One electron on the bare nuclei of C₃H₅NO (SMILES C=CNC=O)

The 10 nuclei of C₃H₅NO are fixed by this idealized Z-matrix, in bohr and degrees:
C1
C2 C1 2.5
N3 C2 2.6 C1 122
C4 N3 2.6 C2 123 C1 180
O5 C4 2.3 N3 127 C2 0
H6 C1 2.05 C2 123 N3 0
H7 C1 2.05 C2 120 N3 180
H8 C2 2.05 C1 121 H6 180
H9 N3 1.9 C2 119 C1 0
H10 C4 2.1 N3 111 C2 180
One nonrelativistic electron in ℝ³ has H = −½Δ − Σ Zᵢ/rᵢ in atomic units. We enclose the deepest levels of this ion, C₃H₅NO³⁷⁺.

Bounds are rounded outwards (lower ones down, upper ones up). Percentages come from the printed numbers.

Near a nucleus Z, the other 9 attract by Φ + U₁ + U₂ + …, where the multipole Uₗ has the angular mean square (Mₗrˡ)²/(2l+1), so M₁ is the field. Its 1s level should be near e = −Z²/2 − Φ. Distances are shown rounded, but all sums use them unrounded.
C1: Φ = 6/2.5 + 7/4.46 + 6/6.86 + 8/7.91 + 2×1/2.05 + 1/3.97 + 1/4.87 + 1/8.34 ≈ 7.409, so e ≈ −25.409. The fields, 0.96 from C2, 0.35 from N3, 0.24 from H6, 0.24 from H7 and 5 more, combine to M₁ = 1.38; M₂ = 0.493 and M₃ = 0.226.
C2: Φ = 6/2.5 + 7/2.6 + 6/4.57 + 8/5.41 + 1/4.004 + 1/3.95 + 1/2.05 + 1/3.89 + 1/6.32 ≈ 9.290, so e ≈ −27.290. The fields, 1.0 from N3, 0.96 from C1, 0.29 from C4, 0.27 from O5 and 5 more, combine to M₁ = 0.930; M₂ = 0.638 and M₃ = 0.289.
N3: Φ = 6/4.46 + 2×6/2.6 + 8/4.39 + 1/5.02 + 1/6.32 + 1/3.98 + 1/1.9 + 1/3.88 ≈ 9.177, so e ≈ −33.677. The fields, 0.89 from C2, 0.89 from C4, 0.42 from O5, 0.30 from C1 and 5 more, combine to M₁ = 0.945; M₂ = 0.578 and M₃ = 0.277.
C4: Φ = 6/6.86 + 6/4.57 + 7/2.6 + 8/2.3 + 1/7.61 + 1/8.51 + 1/4.96 + 1/3.87 + 1/2.1 ≈ 9.543, so e ≈ −27.543. The fields, 1.5 from O5, 1.0 from N3, 0.29 from C2, 0.23 from H10 and 5 more, combine to M₁ = 1.30; M₂ = 0.789 and M₃ = 0.403.
O5: Φ = 6/7.91 + 6/5.41 + 7/4.39 + 6/2.3 + 1/9.10 + 1/9.19 + 1/4.86 + 1/6.01 + 1/3.85 ≈ 6.923, so e ≈ −38.923. The fields, 1.1 from C4, 0.36 from N3, 0.20 from C2, 0.096 from C1 and 5 more, combine to M₁ = 1.79; M₂ = 0.569 and M₃ = 0.221.

Cutting space into disjoint balls and their exterior, with Neumann conditions, lowers every level. For a nucleus alone in a ball of radius d, the slopes of hydrogen's regular s and p solutions at Zd give floors, in units of Z²: O (d = 1) has its first two levels above −0.501×64 and −0.159×64; N (d = 0.8) has its first two levels above −0.503×49 and −0.181×49; C (d = 0.9) has its first two levels above −0.504×36 and −0.183×36; H (d = 0.6) has no level under −2.557. In N3's ball the others attract by at most Σ Z/(distance − 0.8) ≈ 6/3.66 + 2×6/1.8 + 8/3.59 + 1/4.22 + 1/5.52 + 1/3.18 + 1/1.1 + 1/3.08, which rounds up to 12.6. The exterior's potential is harmonic, so it is lowest on some ball's surface. For each ball, here are that attraction, the floors under its first two levels, and the floor under the potential on its surface.
ball | others | first | second | surface
C1 | 10.4 | −28.6 | −17.0 | −17.1
C2 | 13.4 | −31.6 | −20.0 | −20.1
N3 | 12.6 | −37.3 | −21.5 | −21.4
C4 | 14.2 | −32.4 | −20.8 | −20.9
O5 | 10.0 | −42.1 | −20.2 | −18.0
H9 (the worst H) | 12.9 | −15.5 | – | −14.6
So at most 5 levels lie under ρ = −21.5, set by N3's second level, and the ground energy is at least −42.1, against −722 for the united atom.

With that count, Temple's lower bound lies about σ²/(−21.5 − e) under the energy of a trial function with variance σ². A plain 1s has σ² ≈ M₁²/Z² + 9M₂²/2Z⁴ + 45M₃²/Z⁶. The factor 1 + Σ Uₗ(1/(lZ²) + r/((l+1)Z)), over l ≤ L, cancels those multipoles and gains about 9M₁²/4Z⁴ + 15M₂²/2Z⁶ + 525M₃²/8Z⁸.
C1: σ² ≈ 1.38²/36 + 0.493²/288 + 0.226²/1037 ≈ 0.054, and with every remainder bounded it is at most 0.055, costing 0.055/3.91 = 0.014. Polarizing gains 0.0033 + 3.9×10⁻⁵ + 2.0×10⁻⁶, and leaves σ² ≤ 0.0014, 0.00020, 0.00013 for L = 1, 2, 3.
C2: σ² ≈ 0.930²/36 + 0.638²/288 + 0.289²/1037 ≈ 0.026, and with every remainder bounded it is at most 0.026, costing 0.026/5.79 = 0.0045. Polarizing gains 0.0015 + 6.5×10⁻⁵ + 3.3×10⁻⁶, and leaves σ² ≤ 0.0017, 0.00015, 4.1×10⁻⁵ for L = 1, 2, 3.
N3: σ² ≈ 0.945²/49 + 0.578²/534 + 0.277²/2614 ≈ 0.019, and with every remainder bounded it is at most 0.019, costing 0.019/12.2 = 0.0016. Polarizing gains 0.00084 + 2.1×10⁻⁵ + 8.7×10⁻⁷, and leaves σ² ≤ 0.00069, 4.5×10⁻⁵, 8.1×10⁻⁶ for L = 1, 2, 3.
C4: σ² ≈ 1.30²/36 + 0.789²/288 + 0.403²/1037 ≈ 0.049, and with every remainder bounded it is at most 0.050, costing 0.050/6.04 = 0.0083. Polarizing gains 0.0029 + 0.00010 + 6.3×10⁻⁶, and leaves σ² ≤ 0.0026, 0.00036, 0.00013 for L = 1, 2, 3.
O5: σ² ≈ 1.79²/64 + 0.569²/910 + 0.221²/5825 ≈ 0.050, and with every remainder bounded it is at most 0.051, costing 0.051/17.4 = 0.0029. Polarizing gains 0.0018 + 9.3×10⁻⁶ + 1.9×10⁻⁷, and leaves σ² ≤ 0.00051, 3.8×10⁻⁵, 2.6×10⁻⁵ for L = 1, 2, 3.

Lehmann's method treats the 5 functions together: if (H−λ)(H−ρ) is negative on the span of m of them, m levels lie between λ and ρ. Terms between sites are bounded by Cauchy–Schwarz. This and Ritz's upper bounds take 0.6 s of interval arithmetic. The table has each level's enclosure without polarization, its widths before rounding as L grows, and the best enclosure.
level | near | L=0 | widths at L=1, 2, 3 | best | width/Φ
1 | O5 | [−38.9255, −38.9225] | 3×10⁻⁵, 2×10⁻⁶, 1×10⁻⁶ | [−38.924349, −38.924347] | 3×10⁻⁵%
2 | N3 | [−33.6785, −33.6769] | 6×10⁻⁵, 4×10⁻⁶, 6×10⁻⁷ | [−33.6777675, −33.6777668] | 8×10⁻⁶%
3 | C4 | [−27.5516, −27.5432] | 0.0004, 6×10⁻⁵, 2×10⁻⁵ | [−27.54635, −27.54632] | 0.0003%
4 | C2 | [−27.2943, −27.2897] | 0.0003, 3×10⁻⁵, 8×10⁻⁶ | [−27.291337, −27.291329] | 9×10⁻⁵%
5 | C1 | [−25.424, −25.409] | 0.0004, 5×10⁻⁵, 3×10⁻⁵ | [−25.41260, −25.41256] | 0.0005%

The C levels spread over at least 2.13, from C4 up to C1. To more digits C1's e is in [−25.4091895, −25.4091894], so level 5 lies between 0.00337 and 0.00342 below it. The balls' −42.1 was 8.2% too low.